Ten spin-polarized electrons on Haldane's sphere at 2l = 18 with Coulomb repulsion in the n = 1 level

N = 10 spin-polarized electrons share the 19 orbitals of one Landau level on a sphere, a finite shell with l = 9. That is one flux quantum above the value 2l = 2 N − 3 of the Moore–Read ν = 1/2 state. With n_m the number of pairs of angular momentum 2l − m (m odd), and Haldane's pseudopotentials V_m as coefficients,
H = 0.4818 n₁ + 0.3815 n₃ + 0.2891 n₅ + 0.2488 n₇ + 0.2256 n₉ + 0.2111 n₁₁ + 0.2017 n₁₃ + 0.1958 n₁₅ + 0.1928 n₁₇.
These are the rounded values for 1/r (in units of e²/εℓ) in the n = 1 Landau level, with r the chord in magnetic lengths ℓ and radius √8. There is no neutralizing background. Bound the ground-state energy E.

Bounds are rounded outwards (lower ones down, upper ones up), and the certificate's constant down. Gaps come from the printed numbers.

The 9 numbers n_m ≥ 0 sum to 45. Spread evenly over the pair states they give 14.168, the mean energy of all 92,378 states. The occupations 1110000000111111100 of the L_z orbitals give E ≤ 13.685. An unrestricted determinant (0.1 s) gives E ≤ 13.649. The best vector in 2,934 occupation states (0.2 s) gives E ≤ 13.528. Gaps to the best upper bound are given as shares of the 0.640 gained below that mean.

Minimizing ⟨H⟩ over mean n_m, under conditions that every state obeys, bounds E from below. The rank-k density multipole has the square G_k = 10 + 2 Σ R_k(m) n_m ≥ 0, where the 6j symbol in R_k(m) = 19(−1)^m{9 9 18−m; 9 9 k} makes it a polynomial in x = (18 − m)(19 − m)/180 − 1: R₁ = x, R₂ = (180 x² + x − 60)/119. The nine holes form h_m = n_m − (1/19) w_m ≥ 0 pairs in a channel of w_m states, so n₁ ≥ 35/19, n₃ ≥ 31/19, n₅ ≥ 27/19 and so on.
With G₁ alone, the minimum 12.211 has n₅ = 25.2 and n₇ = 19.8, where R₁ ≈ 0.011, −0.267 and G₁ = 0. Dually, with rounded multipliers, every V_m ≥ 0.2874 + 0.1451 R₁, and Σ R_k n_m ≥ −5, so E ≥ 45·0.2874 − 5·0.1451 ≥ 12.207.
With G₁ and G₂ alone, the minimum 13.168 has n₁ ≈ 5.45, n₅ ≈ 30.30 and n₁₇ ≈ 9.25, where R₂ ≈ 0.243, −0.504, 0.967 and G₁ = G₂ = 0. Dually, again with rounded multipliers, every V_m ≥ 0.3230 + 0.2019 R₁ + 0.0718 R₂, so E ≥ 45·0.3230 − 5·0.2737 ≥ 13.166.
With G₁, …, G₃ alone, the minimum 13.255 has n₁ ≈ 6.65, n₅ ≈ 26.63, n₁₃ ≈ 9.92 and n₁₅ ≈ 1.81, where R₃ ≈ −0.177, −0.031, −0.187, −0.628 and G₁ = G₂ = G₃ = 0.
With G₁, …, G₆ alone, the minimum 13.266 has n₁ ≈ 6.79, n₃ ≈ 0.309, n₅ ≈ 24.75, n₉ ≈ 3.33, n₁₁ ≈ 4.12 and n₁₇ ≈ 5.69, where R₆ ≈ −0.384, 0.301, −0.316, 0.348, −0.046, 0.767 and G₁ = G₂ = G₃ = G₅ = G₆ = 0.
Each row gives the bound, and the multipole that its minimum violates most, both from unrounded n_m.
conditions | E ≥ | gap | worst multipole | time
G_k, k ≤ 1 | 12.211 | 206% | G₂ = −31 | <1 ms
G_k, k ≤ 2 | 13.168 | 56% | G₇ = −15 | <1 ms
G_k, k ≤ 3 | 13.255 | 43% | G₆ = −21 | <1 ms
G_k, k ≤ 4 | 13.255 | 43% | G₆ = −21 | <1 ms
G_k, k ≤ 5 | 13.255 | 43% | G₆ = −21 | <1 ms
G_k, k ≤ 6 | 13.266 | 41% | G₇ = −12 | <1 ms
G_k, k ≤ 8 | 13.313 | 34% | G₁₂ = −3.5 | 1 ms
G_k, k ≤ 10 | 13.313 | 34% | G₁₂ = −3.5 | 2 ms
G_k, k ≤ 12 | 13.339 | 30% | G₁₃ = −1.7 | 2 ms
G_k, k ≤ 16 | 13.345 | 29% | all ≥ 0 | 2 ms
all G_k, holes | 13.345 | 29% | all ≥ 0 | 3 ms
Onsager's choice, subtracting the potential's own multipole expansion, gives 12.424 (gap 173%).

A rounded certificate for the full linear program subtracts
0.1012 G₁ + 0.0335 G₂ + 0.0063 G₅ + 0.0041 G₆ + 0.0057 G₁₁ + 0.009 G₁₂ + 0.004 G₁₃ + 0.0008 h₁₁
from H, leaving the constant −1.63737 and pair energies ≥ 0.33291. So E ≥ 45·0.33291 − 1.63737 ≥ 13.343. The best trial state's excess of 0.185 over that sits, by unrounded values, in G₂ (24%), G₁₂ (20%), G₅ (17%), G₁₁ (16%), G₆ (11%) and G₁₃ (8%), with the other 4% in smaller terms. The unrounded certificate, which isn't printed, proves the stronger 13.345.

For cubic O, O†O + OO† has no three-body part, so it constrains the n_m too. Its positivity for O = a†a†a† (T1: 23 blocks up to 3×3, 30 ms) gives 13.429 (gap 15%). Adding O = a†a†a (T2: 27 blocks up to 9×9, 80 ms) gives 13.472 (gap 8.8%). In all, 13.472 ≤ E ≤ 13.528, with the lower bound from the run with T2, whose own certificate isn't printed.

The mean n_m at each optimum, and the structure factor from all the unrounded n_m (uncertified):
m | x | spread evenly | linear program | + T1, T2 | best trial
1 | 0.70 | 9.21 | 6.30 | 6.91 | 6.92
3 | 0.33 | 8.16 | 3.64 | 5.56 | 6.74
5 | 0.01 | 7.11 | 17.18 | 11.51 | 9.07
7 | −0.27 | 6.05 | 7.12 | 7.00 | 7.73
9 | −0.50 | 5.00 | 1.92 | 4.79 | 5.29
11 | −0.69 | 3.95 | 0.79 | 3.45 | 3.84
13 | −0.83 | 2.89 | 2.69 | 2.74 | 2.74
15 | −0.93 | 1.84 | 2.24 | 2.06 | 1.82
17 | −0.99 | 0.79 | 3.11 | 0.99 | 0.86
G_k/10 for k = 1, …, 12, linear program: 0, 0, 0.10, 2.47, 0, 0, 0.35, 1.43, 1.07, 0.92, 0, 0.
+ T1, T2: 0.00, 0.08, 0.74, 1.19, 0.47, 0.27, 0.54, 0.88, 0.90, 0.64, 0.37, 0.26.
Best trial: 0.002, 0.13, 0.82, 0.91, 0.50, 0.51, 0.64, 0.70, 0.65, 0.60, 0.51, 0.41.

Adding ⟨H⟩ ≤ 13.528 and extremizing each quantity proves that every ground state has 5.38 ≤ ⟨n₁⟩ ≤ 8.41, 3.82 ≤ ⟨n₃⟩ ≤ 9.78, 3.54 ≤ ⟨G₄⟩ ≤ 17.02 and G₁ ≤ 0.598. As L(L + 1) = 90 G₁, its angular momentum is L ≤ 6, out of a possible 45.